Which occupied and virtual blocks of T1 and T2 matter: 10 electrons in 8 orbitals of thietane

Thietane (C₃H₆S, SMILES C1CSC1, with its heavy atoms numbered from the left). Bond lengths in Å: C2–S, S–C4 1.83; C2–H8 1.09. We keep 10 electrons in 8 localized RHF/6-31G* orbitals, and freeze the other 30. Filled in the mean field: 1 = σ(C2–H8), 2 = sp(S), 3 = σ(C2–S), 4 = σ(S–C4), 5 = p(S). Empty: 6 = σ*(C2–S), 7 = σ*(S–C4), 8 = σ*(C2–H8).

H = Σ h_pq E_pq + ½ Σ (pq|rs)(E_pq E_rs − δ_qr E_ps), where E_pq = a_p†a_q + b_p†b_q, and a and b annihilate up and down electrons. Our bounds are for this finite model, defined by these rounded integrals, with h_pq = h_qp, (pq|rs) = (qp|rs) = (rs|pq) and all others zero. Repulsion integrals under 15 were replaced by their mean field. All energies are in millihartree.
h11 = −3433, h22 = −3889, h33 = −4171, h44 = −3862, h55 = −3597, h66 = −3398, h77 = −3061, h88 = −2539, h12 = 2, h13 = −129, h14 = 3, h15 = 41, h16 = −120, h18 = −299, h23 = −209, h24 = −209, h26 = 147, h27 = −72, h34 = −162, h35 = −1, h36 = 175, h37 = −59, h38 = −45, h45 = −1, h46 = 59, h47 = −377, h58 = −13, h67 = −25, h68 = −17, h78 = 3
(11|11) = 699, (11|22) = 206, (11|33) = 381, (11|44) = 219, (11|55) = 229, (11|66) = 390, (11|77) = 211, (11|88) = 639, (22|22) = 572, (22|33) = 362, (22|44) = 362, (22|55) = 455, (22|66) = 369, (22|77) = 369, (22|88) = 206, (33|33) = 606, (33|44) = 358, (33|55) = 385, (33|66) = 517, (33|77) = 338, (33|88) = 383, (44|44) = 606, (44|55) = 385, (44|66) = 338, (44|77) = 517, (44|88) = 219, (55|55) = 465, (55|66) = 364, (55|77) = 364, (55|88) = 228, (66|66) = 497, (66|77) = 322, (66|88) = 394, (77|77) = 497, (77|88) = 211, (88|88) = 637
(13|13) = 15, (16|16) = 21, (18|18) = 156, (23|23) = 22, (24|24) = 22, (25|25) = 85, (26|26) = 45, (27|27) = 45, (35|35) = 24, (36|36) = 128, (38|38) = 15, (45|45) = 24, (47|47) = 128, (56|56) = 18, (57|57) = 18, (68|68) = 21
(11|13) = 16, (11|26) = −38, (11|36) = 109, (11|38) = 23, (11|58) = −19, (22|16) = 17, (22|18) = 20, (22|26) = 23, (22|27) = −23, (22|36) = −95, (22|47) = 95, (22|58) = 19, (22|67) = 20, (33|13) = 21, (33|16) = 27, (33|18) = 80, (33|23) = 37, (33|26) = −62, (33|34) = 21, (33|36) = 30, (33|37) = 16, (33|46) = −22, (33|47) = 57, (33|67) = −15, (44|18) = 26, (44|24) = 37, (44|27) = 62, (44|34) = 21, (44|36) = −57, (44|37) = 22, (44|46) = −16, (44|47) = −30, (44|67) = −15, (55|16) = 16, (55|18) = 23, (55|23) = 17, (55|24) = 17, (55|36) = −75, (55|47) = 75, (55|58) = 15, (66|16) = 18, (66|18) = 90, (66|23) = 17, (66|26) = −39, (66|36) = 47, (66|47) = 56, (77|18) = 23, (77|24) = 17, (77|27) = 39, (77|36) = −56, (77|47) = −47, (88|26) = −38, (88|36) = 113, (88|38) = 16, (88|58) = −20
(13|16) = 16, (16|68) = 17, (18|36) = 44, (23|26) = −28, (23|36) = −15, (24|27) = 28, (24|47) = 15, (25|35) = 20, (25|45) = 20, (25|56) = −16, (25|57) = 16, (26|27) = 16, (35|56) = −18, (36|47) = −30, (38|68) = 16, (45|57) = 18

We want the energy E of the lowest singlet to within 0.15, using only some blocks of the three-index conditions. A block takes each factor from one class of the mean field's orbitals: occupied (o), {1,2,3,4,5}; virtual (v), {6,7,8}. The variational 2-RDM (two-electron reduced density matrix) lower bound, or bootstrap, is a semidefinite program. Its unknowns are the one- and two-body moments (expectation values), and it minimizes ⟨H⟩ under conditions that the true state meets. The moments that it finds, the minimizer, need not be those of any state. They can be taken real, and averaged over spin rotations. We start with the sum rules ⟨N⟩ = 10, ⟨E_pq N⟩ = 10⟨E_pq⟩ and ⟨S²⟩ = 0, and with ⟨O†O⟩ ≥ 0 for every O that removes two electrons (the P condition), adds two (Q) or moves one (G). At each step we try further conditions, shortlist them, and from that list keep the cheapest that meets the target, or else the cheapest that gains at least half as much as the best. A new block can be a matrix of its own, or share one with other blocks, which adds the entries between them. If it joins the last matrix that we kept, we count only the rise in cost.

For orbital 1, say, α1 = a1†a1, β1 = b1†b1, α1′ = 1 − α1, n1 = E11, m1 = 2 − n1, and z1 and d1 project on zero and double occupation. A configuration lists the number of electrons in each orbital. The upper bound comes from a trial state, here the lowest singlet eigenvector, at −22021.063. Its main configurations, with their weights rounded down, are 22222000 96.5%, 22202020 0.99%, 22022200 0.96%, 02222002 0.74%, 12122101 0.16%, 22112110 0.11%. Numbers are computed in floating point unless they are called proved. Proved bounds are rounded outwards. Unproved energies and gains can be off by 1 in their last digit, as we round them so that they add up. Working uses the printed numbers, an expectation value given without working uses the unrounded moments, and a 0 may be a small number rounded.

Step 1. P, Q and G give −22022.732, which leaves a gap of 1.669. We show a few of the moments, rounded, in units of 10⁻⁴. We mostly pick ones that differ a lot from the trial state's, or that a test below depends on.
moment | meaning | trial state | minimizer
m1m3 | holes in σ(C2–H8) times holes in σ(C2–S) | 24 | 67
m1n7 | holes in σ(C2–H8) times electrons in σ*(S–C4) | 5 | 138
m1n8 | holes in σ(C2–H8) times electrons in σ*(C2–H8) | 325 | 344
n7n8 | electrons in σ*(S–C4) times electrons in σ*(C2–H8) | 4 | 122
E31² | a pair from σ(C2–H8) to σ(C2–S) | 32 | 88
E61² | a pair from σ(C2–H8) to σ*(C2–S) | −226 | −523
E86² | a pair from σ*(C2–S) to σ*(C2–H8) | 33 | 88
Against the trial state, the minimizer changes the terms of H that move no electrons by +3.25. Among the others, it saves most on moving a pair from σ(C2–H8) to σ*(C2–S) (−0.63), then two electrons from σ(C2–H8) and σ(C2–S) to σ*(C2–S) and σ*(C2–H8) (−0.47), then a pair from sp(S) to σ*(S–C4) (−0.44).
With K = n6 + n7 + n8 electrons excited, ⟨K(K − 1)⟩/⟨K⟩ would be 1 for double excitations alone. It is 1.04 in the trial state and 1.82 in the minimizer, whose excitations come in larger bunches.

To find the numbered tests, we scan thousands of simple three-index inequalities at the minimizer, and pick a few that it breaks, favouring short ones with a large estimated gain.

Erdahl's T2 condition is ⟨O†O + OO†⟩ ≥ 0 for any sum O of products of a creator followed by two annihilators. The three-body terms cancel.
(1) This tests the amplitude for moving a pair from σ(C2–H8) to σ(C2–S) with the T2 operators u = b3†a1a8 and v = b1†a3a8, writing (u,v) for ⟨u†v + vu†⟩.
(u,u) = ⟨α1β3′α8 + α1′β3α8′⟩ = ⟨α1′ − α1′β3′ − α1′α8 + β3′α8⟩ = 91 − 17 − 90 + 14 = −2, which is already impossible
(v,v) = ⟨β1′α3α8 + β1α3′α8′⟩ = ⟨α3′ − β1′α3′ + β1′α8 − α3′α8⟩ = 126 − 17 + 82 − 14 = 177
(u,v) = ⟨−a3†b3†b1a1⟩ = −44
For O = 5u + v, (O,O) = 25(−2) + 177 + 10(−44) = −313, which is impossible. The trial state gives 66.

T1 is like T2, but for products of three annihilators.
(2) This tests the amplitude for moving a pair from σ*(C2–S) to σ*(C2–H8) with the T1 operators u = a1a8b8 and v = a1a6b6.
(u,u) = ⟨α1α8β8 + α1′α8′β8′⟩ = ⟨α1′ − α1′α8 − α1′β8 + α8β8⟩ = 91 − 90 − 82 + 82 = 1
(v,v) = ⟨α1α6β6 + α1′α6′β6′⟩ = ⟨α1′ − α1′α6 − α1′β6 + α6β6⟩ = 91 − 27 − 25 + 129 = 168
(u,v) = ⟨a8†b8†b6a6⟩ = 44
For O = 5u − v, (O,O) = 25(1) + 168 − 10(44) = −247, which is impossible. The trial state gives 102.

A condition's cost is its number of Lagrange multipliers: one for an equation or inequality, and r(r + 1)/2 for each spin block with r rows, which makes 6304 for P, Q and G. Its least eigenvalue is that of its matrix at the current minimizer, in the moments' units, with a row for each distinct product of operators. Its gain is the rise in the bound when we add it and solve again.
condition | cost | least eigenvalue | gain
T1 on ooo | 875 | 9709 | 0.000
T1 on oov | 3315 | −21 | 0.298
T1 on ovv | 1155 | −19 | 0.405
T1 on vvv | 37 | 9701 | 0.000
T2 on o†oo | 9150 | −4.7 | 0.011
T2 on o†ov | 14175 | −19 | 0.342
T2 on o†vv | 1155 | 9691 | 0.000
T2 on v†oo | 3315 | 9697 | 0.000
T2 on v†ov | 5130 | −25 | 0.278
T2 on v†vv | 423 | −8.3 | 0.004
We keep T1 on ovv, and the gap falls to 1.264.

Step 2. The unit is now 10⁻⁵.
moment | meaning | trial state | minimizer
d8 | σ*(C2–H8) doubly occupied | 777 | 821
m1n7 | holes in σ(C2–H8) times electrons in σ*(S–C4) | 47 | 1220
m1n8 | holes in σ(C2–H8) times electrons in σ*(C2–H8) | 3253 | 3385
n7n8 | electrons in σ*(S–C4) times electrons in σ*(C2–H8) | 44 | 1321
E81E63 | electrons from σ(C2–H8) to σ*(C2–H8) and from σ(C2–S) to σ*(C2–S) | −8191 | −8647
⟨K(K − 1)⟩/⟨K⟩ is 1.70, against 1.04 in the trial state.

(3) This tests the amplitude for moving an electron from σ(C2–H8) to σ*(C2–H8) with the T2 operators u = b8†a1a8 and v = b3†a3a8.
(u,u) = ⟨α1α8β8′ + α1′α8′β8⟩ = ⟨α8 − α1′α8 + α1′β8 − α8β8⟩ = 896 − 886 + 806 − 821 = −5, which is already impossible
(v,v) = ⟨α3β3′α8 + α3′β3α8′⟩ = ⟨α3′ − α3′β3′ − α3′α8 + β3′α8⟩ = 1258 − 1052 − 127 + 134 = 213
(u,v) = ⟨−a3†b8†b3a1⟩ = −57
For O = 6u + v, (O,O) = 36(−5) + 213 + 12(−57) = −651, which is impossible. The trial state gives 217.

(4) This tests the amplitude for moving a pair from σ(C2–H8) to σ(C2–S) with the T1 operators u = a1b1a8 and v = a3b3a8.
(u,u) = ⟨α1β1α8 + α1′β1′α8′⟩ = ⟨α8 + α1′β1′ − α1′α8 − β1′α8⟩ = 896 + 807 − 886 − 806 = 11
(v,v) = ⟨α3β3α8 + α3′β3′α8′⟩ = ⟨α8 + α3′β3′ − α3′α8 − β3′α8⟩ = 896 + 1052 − 127 − 134 = 1687
(u,v) = ⟨a3†b3†b1a1⟩ = 303
For O = 7u − v, (O,O) = 49(11) + 1687 − 14(303) = −2016, which is impossible. The trial state gives 314.

From here on we list a block on its own only if its least eigenvalue is negative, and among the six lowest for single blocks. We try only a few shared matrices: up to five that add a block to the last matrix that we kept and, from step 3, up to two that pair new blocks of the other type, T1 or T2. Where there are more to choose from, we compare their least eigenvalues, and favour low ones. We solve with 12 conditions, and list 7.
condition | cost | least eigenvalue | gain
T1 on oov | 3315 | −61 | 0.136
T2 on o†oo | 9150 | −41 | 0.013
T2 on o†ov | 14175 | −65 | 0.072
T2 on v†ov | 5130 | −81 | 0.125
T1 on ovv and ooo in one matrix | 2825 | −80 | 0.194
T1 on ovv and oov in one matrix | 7140 | −149 | 0.323
T1 on ovv and vvv in one matrix | 412 | −2.1 | 0.004
We keep T1 on ovv and ooo in one matrix, and the gap falls to 1.070.

Step 3.
moment | meaning | trial state | minimizer
d8 | σ*(C2–H8) doubly occupied | 777 | 816
m1n7 | holes in σ(C2–H8) times electrons in σ*(S–C4) | 47 | 1074
m1n8 | holes in σ(C2–H8) times electrons in σ*(C2–H8) | 3253 | 3367
n7n8 | electrons in σ*(S–C4) times electrons in σ*(C2–H8) | 44 | 1136
E81E63 | electrons from σ(C2–H8) to σ*(C2–H8) and from σ(C2–S) to σ*(C2–S) | −8191 | −8689
⟨K(K − 1)⟩/⟨K⟩ is 1.55, against 1.04 in the trial state.

(5) This tests the amplitude for moving a pair from σ(C2–H8) to σ(C2–S) with the T1 operators u = a1b1a8, v = a3b3a8 and w = a1a6b7.
(u,u) = ⟨α1β1α8 + α1′β1′α8′⟩ = ⟨α8 + α1′β1′ − α1′α8 − β1′α8⟩ = 891 + 799 − 883 − 801 = 6
(v,v) = ⟨α3β3α8 + α3′β3′α8′⟩ = ⟨α8 + α3′β3′ − α3′α8 − β3′α8⟩ = 891 + 1040 − 125 − 130 = 1676
(w,w) = ⟨α1α6β7 + α1′α6′β7′⟩ = ⟨α1′ − α1′α6 − α1′β7 + α6β7⟩ = 920 − 151 − 273 + 193 = 689
(u,v) = ⟨a3†b3†b1a1⟩ = 272
(u,w) = ⟨−a6†b7†b1a8⟩ = 25
(v,w) = 0
For O = 15u − 2v − w, (O,O) = 225(6) + 4(1676) + 689 − 60(272) − 30(25) + 4(0) = −8327, which is impossible. The trial state gives 1956.

(6) This tests the amplitude for moving an electron from σ(C2–H8) to σ*(C2–H8) with the T2 operators u = b8†a1a8 and v = b6†a6a8.
(u,u) = ⟨α1α8β8′ + α1′α8′β8⟩ = ⟨α8 − α1′α8 + α1′β8 − α8β8⟩ = 891 − 883 + 801 − 816 = −7, which is already impossible
(v,v) = ⟨α6β6′α8 + α6′β6α8′⟩ = ⟨β6 − α6β6 + α6α8 − β6α8⟩ = 1458 − 1281 + 135 − 138 = 174
(u,v) = ⟨−a6†b8†b6a1⟩ = 57
For O = 5u − v, (O,O) = 25(−7) + 174 − 10(57) = −571, which is impossible. The trial state gives 180.

We solve with 12 conditions, and list 8.
condition | cost | least eigenvalue | gain
T1 on oov | 3315 | −59 | 0.124
T2 on o†oo | 9150 | −19 | 0.009
T2 on o†ov | 14175 | −50 | 0.045
T2 on v†ov | 5130 | −71 | 0.111
T1 on ovv, ooo and oov in one matrix | 10440 | −128 | 0.418
T1 on ovv, ooo and vvv in one matrix | 742 | −4.6 | 0.008
T2 on o†ov and v†ov in one matrix | 36180 | −128 | 0.341
T2 on v†ov and v†vv in one matrix | 8388 | −113 | 0.157
We keep T1 on ovv, ooo and oov in one matrix, and the gap falls to 0.652.

Step 4.
moment | meaning | trial state | minimizer
z5 | p(S) empty | 43 | 57
m1n7 | holes in σ(C2–H8) times electrons in σ*(S–C4) | 47 | 997
n7n8 | electrons in σ*(S–C4) times electrons in σ*(C2–H8) | 44 | 934
E85m2 | an electron from p(S) to σ*(C2–H8), times holes in sp(S) | 12 | 164
E81E63 | electrons from σ(C2–H8) to σ*(C2–H8) and from σ(C2–S) to σ*(C2–S) | −8191 | −8568
Against the trial state, the minimizer changes the terms of H that move no electrons by +1.82. Among the others, it saves most on moving two electrons from σ(C2–H8) and σ(C2–S) to σ*(C2–S) and σ*(C2–H8) (−0.33), then two electrons from σ(C2–S) and σ(S–C4) to σ*(C2–S) and σ*(S–C4) (−0.24), then a pair from σ(C2–S) to σ*(C2–S) (−0.19).
⟨K(K − 1)⟩/⟨K⟩ is 1.50, against 1.04 in the trial state.

(7) This tests the amplitude for moving an electron from p(S) to σ*(C2–H8) with the T2 operators u = b5†a2a5, v = b2†a5a8 and w = b5†a2a8.
(u,u) = ⟨α2α5β5′ + α2′α5′β5⟩ = ⟨β5′ + α2′α5′ − α2′β5′ − α5′β5′⟩ = 60 + 8 − 8 − 57 = 3
(v,v) = ⟨β2′α5α8 + β2α5′α8′⟩ = ⟨α5′ − β2′α5′ + β2′α8 − α5′α8⟩ = 60 − 8 + 41 − 24 = 69
(w,w) = ⟨α2β5′α8 + α2′β5α8′⟩ = ⟨α2′ − α2′β5′ − α2′α8 + β5′α8⟩ = 270 − 8 − 42 + 18 = 238
(u,v) = ⟨a8†b5†b2a2⟩ = 0
(u,w) = ⟨−a8†a5α2′ + a8†a5β5′⟩ = −42 + 1 = −41
(v,w) = ⟨−a5†b5†b2a2⟩ = −93
For O = 4u + v + w, (O,O) = 16(3) + 69 + 238 + 8(0) + 8(−41) + 2(−93) = −159, which is impossible. The trial state gives 125.

We solve with 10 conditions, and list 6.
condition | cost | least eigenvalue | gain
T2 on o†oo | 9150 | −16 | 0.011
T2 on o†ov | 14175 | −20 | 0.018
T2 on v†ov | 5130 | −27 | 0.016
T1 on ovv, ooo, oov and vvv in one matrix | 1372 | −12 | 0.026
T2 on o†ov and v†oo in one matrix | 30990 | −70 | 0.158
T2 on o†vv and v†ov in one matrix | 11010 | −47 | 0.057
We keep T2 on o†ov and v†oo in one matrix, and the gap falls to 0.494.

Step 5.
moment | meaning | trial state | minimizer
z5 | p(S) empty | 43 | 54
m1n7 | holes in σ(C2–H8) times electrons in σ*(S–C4) | 47 | 297
n7n8 | electrons in σ*(S–C4) times electrons in σ*(C2–H8) | 44 | 260
E85m2 | an electron from p(S) to σ*(C2–H8), times holes in sp(S) | 12 | 124
E81E63 | electrons from σ(C2–H8) to σ*(C2–H8) and from σ(C2–S) to σ*(C2–S) | −8191 | −8524

(8) This tests the amplitude for moving a pair from sp(S) to p(S) with the T2 operators u = b5†b2a5, v = a2†a5a8 and w = b5†b2a8.
(u,u) = ⟨β2α5β5′ + β2′α5′β5⟩ = ⟨β5′ + β2′α5′ − β2′β5′ − α5′β5′⟩ = 58 + 5 − 5 − 54 = 4
(v,v) = ⟨α2′α5α8 + α2α5′α8′⟩ = ⟨α5′ − α2′α5′ + α2′α8 − α5′α8⟩ = 58 − 5 + 22 − 14 = 61
(w,w) = ⟨β2β5′α8 + β2′β5α8′⟩ = ⟨β2′ − β2′β5′ − β2′α8 + β5′α8⟩ = 265 − 5 − 21 + 11 = 250
(u,v) = ⟨−a8†b5†b2a2⟩ = 0
(u,w) = ⟨−a8†a5β2′ + a8†a5β5′⟩ = −31 + 2 = −29
(v,w) = ⟨a5†b5†b2a2⟩ = 93
For O = 9u − 3v + 2w, (O,O) = 81(4) + 9(61) + 4(250) − 54(0) + 36(−29) − 12(93) = −287, which is impossible. The trial state gives 420.

We solve with 9 conditions, and list 4.
condition | cost | least eigenvalue | gain
T2 on o†ov, v†oo and o†oo in one matrix | 42525 | −22 | 0.097
T2 on o†ov, v†oo and o†vv in one matrix | 12855 | −7.0 | 0.033
T2 on o†ov, v†oo and v†ov in one matrix | 30105 | −26 | 0.081
T2 on o†ov, v†oo and v†vv in one matrix | 7443 | −16 | 0.061
We keep T2 on o†ov, v†oo and v†vv in one matrix, and the gap falls to 0.433.

Step 6. The unit is now 10⁻⁴.
moment | meaning | trial state | minimizer
n6 | electrons in σ*(C2–S) | 271 | 280
m1n7 | holes in σ(C2–H8) times electrons in σ*(S–C4) | 5 | 14
n6n7 | electrons in σ*(C2–S) times electrons in σ*(S–C4) | 23 | 35
E63E74 | electrons from σ(C2–S) to σ*(C2–S) and from σ(S–C4) to σ*(S–C4) | 667 | 692
E81E63 | electrons from σ(C2–H8) to σ*(C2–H8) and from σ(C2–S) to σ*(C2–S) | −819 | −845

We solve with 7 conditions, and list 4.
condition | cost | least eigenvalue | gain
T2 on o†oo | 9150 | 0 | 0.000
T2 on o†ov, v†oo, v†vv and o†oo in one matrix | 46350 | −1.8 | 0.137
T2 on o†ov, v†oo, v†vv and o†vv in one matrix | 14205 | −0.76 | 0.034
T2 on o†ov, v†oo, v†vv and v†ov in one matrix | 32940 | −3.2 | 0.114
We keep T2 on o†ov, v†oo, v†vv and v†ov in one matrix, and the gap falls to 0.319.

Step 7.
moment | meaning | trial state | minimizer
n6 | electrons in σ*(C2–S) | 271 | 277
n7 | electrons in σ*(S–C4) | 253 | 258
n6n7 | electrons in σ*(C2–S) times electrons in σ*(S–C4) | 23 | 29
E63E74 | electrons from σ(C2–S) to σ*(C2–S) and from σ(S–C4) to σ*(S–C4) | 667 | 690
E81E63 | electrons from σ(C2–H8) to σ*(C2–H8) and from σ(C2–S) to σ*(C2–S) | −819 | −839
Against the trial state, the minimizer changes the terms of H that move no electrons by +0.99. Among the others, it saves most on moving two electrons from σ(C2–H8) and σ(C2–S) to σ*(C2–S) and σ*(C2–H8) (−0.18), then two electrons from σ(C2–S) and σ(S–C4) to σ*(C2–S) and σ*(S–C4) (−0.14), then an electron from σ(C2–S) to σ*(C2–S) (−0.11).

We solve with 5 conditions, and list 3.
condition | cost | least eigenvalue | gain
T2 on o†oo | 9150 | −0.02 | 0.000
T2 on o†ov, v†oo, v†vv, v†ov and o†oo in one matrix | 59850 | −1.6 | 0.207
T2 on o†ov, v†oo, v†vv, v†ov and o†vv in one matrix | 18930 | −0.58 | 0.053
We keep T2 on o†ov, v†oo, v†vv, v†ov and o†oo in one matrix, and the gap falls to 0.112.

T2′ extends T2 by letting each of its two squares add its own single annihilators, on any of the same orbitals, to O.
These seven additions cost 145643, and meet the target. Leaving out each matrix in turn would lose 0.002 and 0.540. So T1 on ovv, ooo and oov in one matrix, the costliest that the target can spare, could now be dropped, which would save 14420 and leave a gap of 0.114. For comparison, P, Q and G would leave 0.626 with all of T1 at a cost of 15792, or 0.038 with all of T2′ at a cost of 164856.

For the conditions that we kept, the Lagrange multipliers write H as a constant plus terms with nonnegative expectation values (a sum-of-squares certificate, too long to print). Rounding them and the trial state, checking in exact arithmetic and rounding the result outwards proves −22021.176 ≤ E ≤ −22021.063.
Evaluating the certificate in the trial state shows where the remaining gap is, rounded so as to add up: 0.011 in Q, 0.014 in G, 0.004 in T1 on ovv, ooo and oov in one matrix and 0.083 in T2 on o†ov, v†oo, v†vv, v†ov and o†oo in one matrix. The other condition has under 0.001.